Exact dimer ground states of a spin-1 chain with one dimer per cell

Each cell n ∈ ℤ has spins aₙ and bₙ of length 1 (ħ = 1), in that order. With Tₙ = aₙ + bₙ,

H = D + λV, D = Σₙ 0.5 Tₙ², V = Σₙ [bₙ·Tₙ₊₂ + 2 bₙ·Tₙ₊₁ + aₙ₊₁·Tₙ].

Singlets on these dimers have energy 0. Bracket the range −λ₋ ≤ λ ≤ λ₊ in which no state is lower.

Bounds are rounded outwards (lower ones down, upper ones up), but values after ≈ are rounded to the nearest. Percentages come from the printed bounds.

If C is a spin, or a sum of spins, outside a dimer of total spin T, and has length at most ℓ, then −r T²/2 ≤ C·T ≤ ℓ T²/2, with r = 1 for ℓ = ½ and ℓ + 1 otherwise, the triplet being the worst case. H ≥ 0 as long as each dimer's term in D pays for its terms in λV.

For λ > 0, the terms of V, grouped by dimer, obey (bₙ₋₂ + bₙ₋₁ + aₙ₊₁)·Tₙ + bₙ₋₁·Tₙ ≥ −(4 + 2) Tₙ²/2, so λ₊ ≥ 1/6. H is also the sum of the translates of

(1/6) T₁² + (1/6) T₂² + (1/6) T₃² + λ[b₁·T₃ + (7/6) b₁·T₂ + (5/6) b₂·T₃ + (5/6) a₂·T₁ + (1/6) a₃·T₂],

which on a₁…b₃ first turns negative at |λ| = 0.2292 for total spin 0, 0.1983 for 1, 0.2643 for 2 and 0.3683 for 3 (and no sooner for any other), so λ₊ ≥ 0.198.

Any state with ⟨λV⟩ < 0 wins once |λ| > ⟨D⟩/|⟨V⟩|. Trial states that gained little or nothing are left out. As a product state that repeats every cell, couple b₁ with a₂ to a singlet, so that ⟨b₁·a₂⟩ = −2. Per cell this has ⟨D⟩ = 2 and ⟨V⟩ = −6, so λ₊ ≤ 1/3. The best state of a finite run, with singlets elsewhere, gives λ₊ ≤ 0.3134 on a₁…b₃ (total spin 1) and 0.2785 on a₁…b₄ (1). Matrix-product states of bond dimension χ give λ₊ ≤ 0.6954/2.8955 ≤ 0.2402 (χ = 4), 0.5696/2.5209 ≤ 0.226 (χ = 8) and 0.5514/2.4803 ≤ 0.2224 (χ = 16). The shares printed above for a₁…b₃ are rounded, so its optimized bound below is higher. Sharing each term among its copies in a cluster, equally or optimally, gives these lower bounds on λ₊:

best cluster tried of each length | equal shares | optimized | short of 0.2224 by | time
b₁…b₃ | 0.169 | 0.170 | 24% | 0.03 s
a₁…b₃ | 0.188 | 0.199 | 11% | 0.09 s
b₁…b₄ | 0.182 | 0.205 | 7.8% | 0.3 s
a₁…b₄ | 0.197 | 0.2109 | 5.2% | 4 s

So 0.2109 ≤ λ₊ ≤ 0.2224. The lower bound comes from the row a₁…b₄, and the upper from the state with χ = 16, by separate certificates that are not printed.

For λ < 0, the terms of −V, grouped by dimer, obey −(bₙ₋₂ + bₙ₋₁ + aₙ₊₁)·Tₙ − bₙ₋₁·Tₙ ≥ −(3 + 1) Tₙ²/2, so λ₋ ≥ 1/4. H is also the sum of the translates of

0.1 T₁² + 0.175 T₂² + 0.225 T₃² + λ[b₁·T₃ + 1.1 b₁·T₂ + 0.9 b₂·T₃ + 0.65 a₂·T₁ + 0.35 a₃·T₂],

which on a₁…b₃ first turns negative at |λ| = 0.290997 for total spin 1, 0.291085 for 2, 0.3116 for 3 and 0.3366 for 4 (and no sooner for any other), so λ₋ ≥ 0.29.

As a product state that repeats every cell, point a₁, b₁ up. Per cell this has ⟨D⟩ = 3 and ⟨V⟩ = 8, so λ₋ ≤ 3/8 ≈ 0.3750. Matrix-product states give λ₋ ≤ 1.1883/3.5738 ≤ 0.3326 (χ = 8), 0.7399/2.3138 ≤ 0.3198 (χ = 16) and 0.6965/2.1954 ≤ 0.3173 (χ = 32). The shares printed above for a₁…b₃ are rounded, so its optimized bound below is higher. Clusters give these lower bounds on λ₋:

best cluster tried of each length | equal shares | optimized | short of 0.3173 by | time
b₁…b₃ | 0.282 | 0.283 | 11% | 0.03 s
a₁…b₃ | 0.260 | 0.291 | 8.3% | 0.08 s
b₁…b₄ | 0.282 | 0.294 | 7.3% | 0.2 s
a₁…b₄ | 0.270 | 0.296 | 6.7% | 4 s

So 0.296 ≤ λ₋ ≤ 0.3173. The lower bound comes from the row a₁…b₄, and the upper from the state with χ = 32, by separate certificates that are not printed.